Blume–Capel model on the square-octagon lattice, with J₁, J₂, J₃, J₄, J₅ and D

The infinite square-octagon lattice consists of the integer points (x, y) with exactly one coordinate divisible by 3, with metric R² = x² + y². Each site has a spin S = 0 or ±1, and H = Σ J SᵢSⱼ + Σ D Sᵢ², counting each pair once, with couplings labelled by symmetry class.

class | R² | example | pairs per site
1 | 1 | (1,0) to (2,0) | 1/2
2 | 2 | (1,0) to (0,1) | 1
3 | 4 | (−1,0) to (1,0) | 1/2
4 | 5 | (2,0) to (0,1) | 2
5 | 8 | (2,0) to (0,2) | 1

Bound the ground-state energy per site, E₀, for (J₁, J₂, J₃, J₄, J₅, D) = (−5, −2, 3, 2, 3, 3), (3, −1, 2, −1, 2, 3), (10, 4, 11, 5, −5, 7) and (5, 3, 1, 1, −1, 3).

With spatial averages Q = ⟨S²⟩ and C = ⟨SᵢSⱼ⟩, the energy per site is E = (1/2)J₁C₁ + J₂C₂ + (1/2)J₃C₃ + 2J₄C₄ + J₅C₅ + DQ. An inequality that holds in every state of a small cluster can be averaged over all the cluster's symmetry images. That makes it a linear constraint on these moments in any configuration, periodic or not. Below, a, b, c, … are the values on a cluster's sites, in order, and brackets give the classes of their pairs. Each step adds a constraint that the last optimum violates, and minimizes E again. The steps were picked from a wider search, with the final certificate known.

For (−5, −2, 3, 2, 3, 3), E = 3Q − (5/2)C₁ − 2C₂ + (3/2)C₃ + 4C₄ + 3C₅. Term by term, E ≥ −13 at the moments (Q, C₁, C₂, C₃, C₄, C₅) = (0, 1, 1, −1, −1, −1).
On the pair a (1,0), b (2,0) [in class 1], the integer N = a−b has ⟨N⟩ = 0 and ⟨N²⟩ = 2Q − 2C₁, so N(N−1) ≥ 0 gives L₁ = Q − C₁ ≥ 0. It was −1 at the last optimum; now linear programming gives E ≥ −21/2 at (0, 0, 1, −1, −1, −1).
On (1,0), (0,1) [in class 2], (a−b)(a−b−1) ≥ 0 gives L₂ = Q − C₂ ≥ 0. It was −1; now E ≥ −10 at (1, 1, 1, −1, −1, −1).
On the triangle a (−1,0), b (1,0), c (0,2) [ab in class 3; ac, bc in 4], ab + ac + bc ≥ −1 in all 3³ states, so L₃ = 1 + C₃ + 2C₄ ≥ 0. It was −2; now E ≥ −7 at (1, 1, 1, 1, −1, −1).
On (1,0), (2,0), (0,1) [ab in 1; ac in 2; bc in 4], −ab − ac + bc ≥ −1 in all 3³ states, so L₄ = 1 − C₁ − C₂ + C₄ ≥ 0. It was −2; now E ≥ −11/2 at (0, 0, 0, 1, −1, −1).
On (2,0), (0,2) [in class 5], a² + b² + 2ab ≥ 0 in all 3² states, so L₅ = Q + C₅ ≥ 0. It was −1; now E ≥ −4 at (1, 1, 0, −1, 0, −1).
On (1,0), (2,0), (0,2) [ab in 1; ac in 4; bc in 5], b² + c² − ab − ac + 2bc ≥ 0 in all 3³ states, so L₆ = 2Q − C₁ − C₄ + 2C₅ ≥ 0. It was −1; now E ≥ −7/2 at (1, 0, 1, −1, 0, −1).
On a (0,−1), b (−1,0), c (1,0), d (2,0), e (0,1), f (0,2), add these lines, whose means follow the arrows:
  −(cd + ef) → −2C₁
  −2(ab + ac + be + ce) → −8C₂
  2(ae + bc) → 4C₃
  2(ad + bf) + cf + de → 6C₄
  2df → 2C₅
Over 3⁶ states the least sum is −6, so L₇ = 3 − C₁ − 4C₂ + 2C₃ + 3C₄ + C₅ ≥ 0. It was −4; now E ≥ −23/7 at (3/7, 3/7, 1/7, −1/7, −3/7, −3/7).
On a (1,0), b (2,0), c (0,1), d (3,1), e (0,2), f (3,2), add:
  5(a² + b²) + 2(c² + d² + e² + f²) → 18Q
  6ab → 6C₁
  −3(ac + bd) → −6C₂
  6(ae + bf) + 3(ad + bc) → 18C₄
  6(af + be) → 12C₅
  4ef − 4cd → 0, in a further class 6′, with R² = 9
Over 3⁶ states the least sum is 0, so L₈ = 3Q + C₁ − C₂ + 3C₄ + 2C₅ ≥ 0. It was −4/7; now E ≥ −13/4 at (1, 1/2, 0, 0, −1/2, −1).
The certificate is E + 13/4 = (11/8)L₃ + (85/56)L₄ + (129/112)L₆ + (1/16)L₇ + (13/56)L₈ + (19/112)(1 + C₅), in which no term is negative. From above, a search of periodic cells suggests S = −1 where y ≡ 0, 1 mod 4; otherwise S = +1 (16-site cell). Per cell SᵢSⱼ sums to 4 over 8, 0 over 16, 0 over 8, −16 over 32 and −16 over 16 pairs, which matches the optimum, so E₀ = −13/4.
Relative to the ordering energy (a uniformly random configuration’s energy minus this one’s), 2 + 13/4 = 21/4, the gap went 186%, 138%, 129%, 71%, 43%, 14%, 4.8%, 0.68%, 0, and dropping one constraint reopens it to 52% (L₃), 21% (L₄), 10% (L₆), 4.8% (L₇) or 0.68% (L₈). The simpler choice of S = −1 where x ≡ 0 mod 3; otherwise S = +1 (4-site cell) has moments (1, 1, −1, 1, −1, −1), so the certificate's nonzero term is L₇ = 4, and it lies (1/16)·4 = 1/4 above the lower bound.

For (3, −1, 2, −1, 2, 3), E = 3Q + (3/2)C₁ − C₂ + C₃ − 2C₄ + 2C₅. With L₁ to L₈, E ≥ −9/2 at (0, −1, 0, −1, 1, 0).
On (2,0), (0,1) [in class 4], (a−b)(a−b−1) ≥ 0 gives L₉ = Q − C₄ ≥ 0. It was −1, but (1, −1, 1, −1, 1, −1) still reaches −9/2.
On the sites of L₃, ab − ac − bc ≥ −1 in all 3³ states, so L₁₀ = 1 + C₃ − 2C₄ ≥ 0. It was −2; now E ≥ −5/2 at (1/3, −1, 1/3, −1/3, 1/3, −1/3).
On the sites of L₁, a² + b² + 2ab ≥ 0 in all 3² states, so L₁₁ = Q + C₁ ≥ 0. It was −2/3, but (1, −1, 1, −1/7, 3/7, −1) still reaches −5/2.
On the sites of L₆, b² + c² + ab + ac + 2bc ≥ 0 in all 3³ states, so L₁₂ = 2Q + C₁ + C₄ + 2C₅ ≥ 0. It was −4/7, but (1, −1, 1, 1, 1, −1) still reaches −5/2.
On a (0,−1), b (1,0), c (2,0), d (0,1) [bc in 1; ab, bd in 2; ad in 3; ac, cd in 4], 2c² − ab − 2ac + ad + 2bc − bd − 2cd ≥ −1 in all 3⁴ states, so L₁₃ = 1 + 2Q + 2C₁ − 2C₂ + C₃ − 4C₄ ≥ 0. It was −4; now E ≥ −1 at (0, 0, 0, −1, 0, 0).
On the sites of L₇, add:
  7(d² + f²) + 2(a² + b² + c² + e²) → 22Q
  3(cd + ef) → 6C₁
  −4(ab + ac + be + ce) → −16C₂
  4(ae + bc) → 8C₃
  −3(cf + de) − 6(ad + bf) → −18C₄
  10df → 10C₅
Over 3⁶ states the least sum is 0, so L₁₄ = 11Q + 3C₁ − 8C₂ + 4C₃ − 9C₄ + 5C₅ ≥ 0. It was −4; now E ≥ −4/5 at (2/5, −2/5, −2/5, −1/5, 2/5, −2/5).
On the sites of L₇, add:
  13(d² + f²) + 2(a² + b² + c² + e²) → 34Q
  5(cd + ef) → 10C₁
  −4(ab + ac + be + ce) → −16C₂
  4(ae + bc) → 8C₃
  −5(cf + de) − 10(ad + bf) → −30C₄
  14df → 14C₅
Over 3⁶ states the least sum is 0, so L₁₅ = 17Q + 5C₁ − 8C₂ + 4C₃ − 15C₄ + 7C₅ ≥ 0. It was −8/5; now E ≥ −3/4 at (1, −1/2, 0, 0, 1/2, −1).
The certificate is E + 3/4 = (1/8)L₅ + (1/2)L₁₀ + (3/4)L₁₂ + (1/4)L₁₃ + (1/32)L₁₄ + (1/32)L₁₅. Take S = −1 where 2x + y ≡ 0, 1 mod 4; otherwise S = +1 (16-site cell). Per cell SᵢSⱼ sums to −4 over 8, 0 over 16, 0 over 8, 16 over 32 and −16 over 16 pairs, which matches the optimum, so E₀ = −3/4.
Relative to the ordering energy, 2 + 3/4 = 11/4, the gap went 136%, 136%, 64%, 64%, 64%, 9.1%, 1.8%, 0, and dropping one constraint reopens it to 21% (L₁₀), 23% (L₁₂), 6.5% (L₁₃), 2.2% (L₁₄) or 1.8% (L₁₅). Dropping just L₅ costs nothing. For general couplings the multipliers are (32J₅ − J₁ − 12J₂ − 14J₃ − 28J₄ − 24D)/8 on L₅, (J₂ + J₃)/2 on L₁₀, (J₁ + 2J₂ + 2J₃ + 4J₄ − 2J₅ + 2D)/4 on L₁₂, (J₁ − 2J₂ − 2J₃ − 4J₄ + 4J₅ − 4D)/4 on L₁₃, (2J₃ + 4J₄ + 4J₅ − J₁ − 8J₂ − 4D)/32 on L₁₄ and (8J₂ + 2J₃ + 4J₄ + 12D − J₁ − 12J₅)/32 on L₁₅. Varying D alone, the proof holds for 35/12 ≤ D ≤ 73/24.

For (10, 4, 11, 5, −5, 7), E = 7Q + 5C₁ + 4C₂ + (11/2)C₃ + 10C₄ − 5C₅. With L₁ to L₁₅, E ≥ −29/2 at (0, 0, −1, −1, 0, 1).
On the sites of L₅, (a−b)(a−b−1) ≥ 0 gives L₁₆ = Q − C₅ ≥ 0. It was −1; now E ≥ −25/2 at (1, −1, −1, −1, 0, 1).
On the sites of L₆, b² + c² + ab − ac − 2bc ≥ 0 in all 3³ states, so L₁₇ = 2Q + C₁ − C₄ − 2C₅ ≥ 0. It was −1; now E ≥ −23/2 at (1, −1, −1, 1, −1, 1).
On the sites of L₇, add:
  cd + ef → 2C₁
  2(ab + ac + be + ce) → 8C₂
  2(ae + bc) → 4C₃
  2(ad + bf) + cf + de → 6C₄
  −2df → −2C₅
Over 3⁶ states the least sum is −6, so L₁₈ = 3 + C₁ + 4C₂ + 2C₃ + 3C₄ − C₅ ≥ 0. It was −4; now E ≥ −15/2 at (1, −1, 0, 1, −1, 1).
On a cluster of 6 sites, optimized weights (not listed), checked on all 3⁶ states, give L₁₉ = 1 + 16Q + 10C₁ + 9C₂ + 4C₃ + 10C₄ − 7C₅ ≥ 0. It was −6; now E ≥ −603/106 at (1, −1, 6/53, −43/53, −5/53, 29/53).
On the sites of L₆, ab − ac − bc ≥ −1 in all 3³ states, so L₂₀ = 1 + C₁ − C₄ − C₅ ≥ 0. It was −24/53; now E ≥ −11/2 at (1, −1/2, 0, 0, −1/2, 1).
The certificate is E + 11/2 = (11/3)L₃ + (1/3)L₁₆ + (2/3)L₁₇ + (1/4)L₁₈ + (1/3)L₁₉ + (3/4)L₂₀. Take S = −1 where 2x + 3y ≡ 0, 1, 2, 3, 5, 10 mod 12; otherwise S = +1 (16-site cell). Per cell SᵢSⱼ sums to −4 over 8, 0 over 16, 0 over 8, −16 over 32 and 16 over 16 pairs, which matches the optimum, so E₀ = −11/2.
Relative to the ordering energy, 14/3 + 11/2 = 61/6, the gap went 89%, 69%, 59%, 20%, 1.9%, 0, and dropping one constraint reopens it to 28% (L₃), 2.1% (L₁₇), 6.6% (L₁₈), 20% (L₁₉) or 1.9% (L₂₀). Dropping just L₁₆ costs nothing. As C₂ = −(1/2)L₃ + (1/4)L₁₈ − (1/4)L₂₀, any configuration within ε of E₀ has −(1/3)ε ≤ C₂ ≤ ε.

For (5, 3, 1, 1, −1, 3), E = 3Q + (5/2)C₁ + 3C₂ + (1/2)C₃ + 2C₄ − C₅. With L₁ to L₂₀, E ≥ −73/32 at (11/16, −11/16, −1, 1, −3/16, −1/4).
On the sites of L₂, a² + b² + 2ab ≥ 0 in all 3² states, so L₂₁ = Q + C₂ ≥ 0. It was −5/16; now E ≥ −15/7 at (19/21, −19/21, −19/21, 1, −2/21, 4/21).
On the sites of L₄, ab + ac + bc ≥ −1 in all 3³ states, so L₂₂ = 1 + C₁ + C₂ + C₄ ≥ 0. It was −19/21; now E ≥ −77/60 at (19/30, −19/30, −19/30, −4/15, 4/15, 1/10).
On the sites of L₁₃, 2b² + 2ab + ac + ad + 2bc + 2bd + cd ≥ −1 in all 3⁴ states, so L₂₃ = 1 + 2Q + 2C₁ + 4C₂ + C₃ + 2C₄ ≥ 0. It was −19/15; now E ≥ −48/41 at (17/41, −17/41, −17/41, 1, −7/41, 12/41).
On a (0,−1), b (1,0), c (2,0), d (0,1), add:
  3b² + a² + c² + d² → 6Q
  5bc → 5C₁
  4(ab + bd) → 8C₂
  2ad → 2C₃
  3(ac + cd) → 6C₄
Over 3⁴ states the least sum is −1, so L₂₄ = 1 + 6Q + 5C₁ + 8C₂ + 2C₃ + 6C₄ ≥ 0. It was −38/41; now E ≥ −17/19 at (10/19, −7/19, −5/19, 1, −7/19, 10/19).
On a cluster of 6 sites, optimized weights (not listed), checked on all 3⁶ states, give L₂₅ = 18Q + 11C₁ + 13C₂ + 17C₄ − 3C₅ ≥ 0. It was −111/19; now E ≥ −3/4 at (3/4, −1/2, −1/2, 1/2, 0, 1/2).
The certificate is E + 3/4 = (5/16)L₁₇ + (3/16)L₂₀ + (3/16)L₂₂ + (1/4)L₂₃ + (1/8)L₂₄ + (1/16)L₂₅. Take S = 0 where 2x + 3y ≡ 2, 5 mod 6; S = −1 for 0, 4; otherwise S = +1 (8-site cell). Per cell SᵢSⱼ sums to −2 over 4, −4 over 8, 2 over 4, 0 over 16 and 4 over 8 pairs, which matches the optimum, so E₀ = −3/4.
Relative to the ordering energy, 2 + 3/4 = 11/4, the gap went 56%, 51%, 19%, 15%, 5.3%, 0, and dropping one constraint reopens it to 3.4% (L₁₇), 0.43% (L₂₀), 0.36% (L₂₂), 1.7% (L₂₃), 1.5% (L₂₄) or 5.3% (L₂₅). The simpler choice of S = 0 everywhere has moments (0, 0, 0, 0, 0, 0), so the certificate's nonzero terms are L₂₀ = 1, L₂₂ = 1, L₂₃ = 1 and L₂₄ = 1, and it lies (3/16)·1 + (3/16)·1 + (1/4)·1 + (1/8)·1 = 3/4 above the lower bound.

The searches whose results were kept took 0.5 s.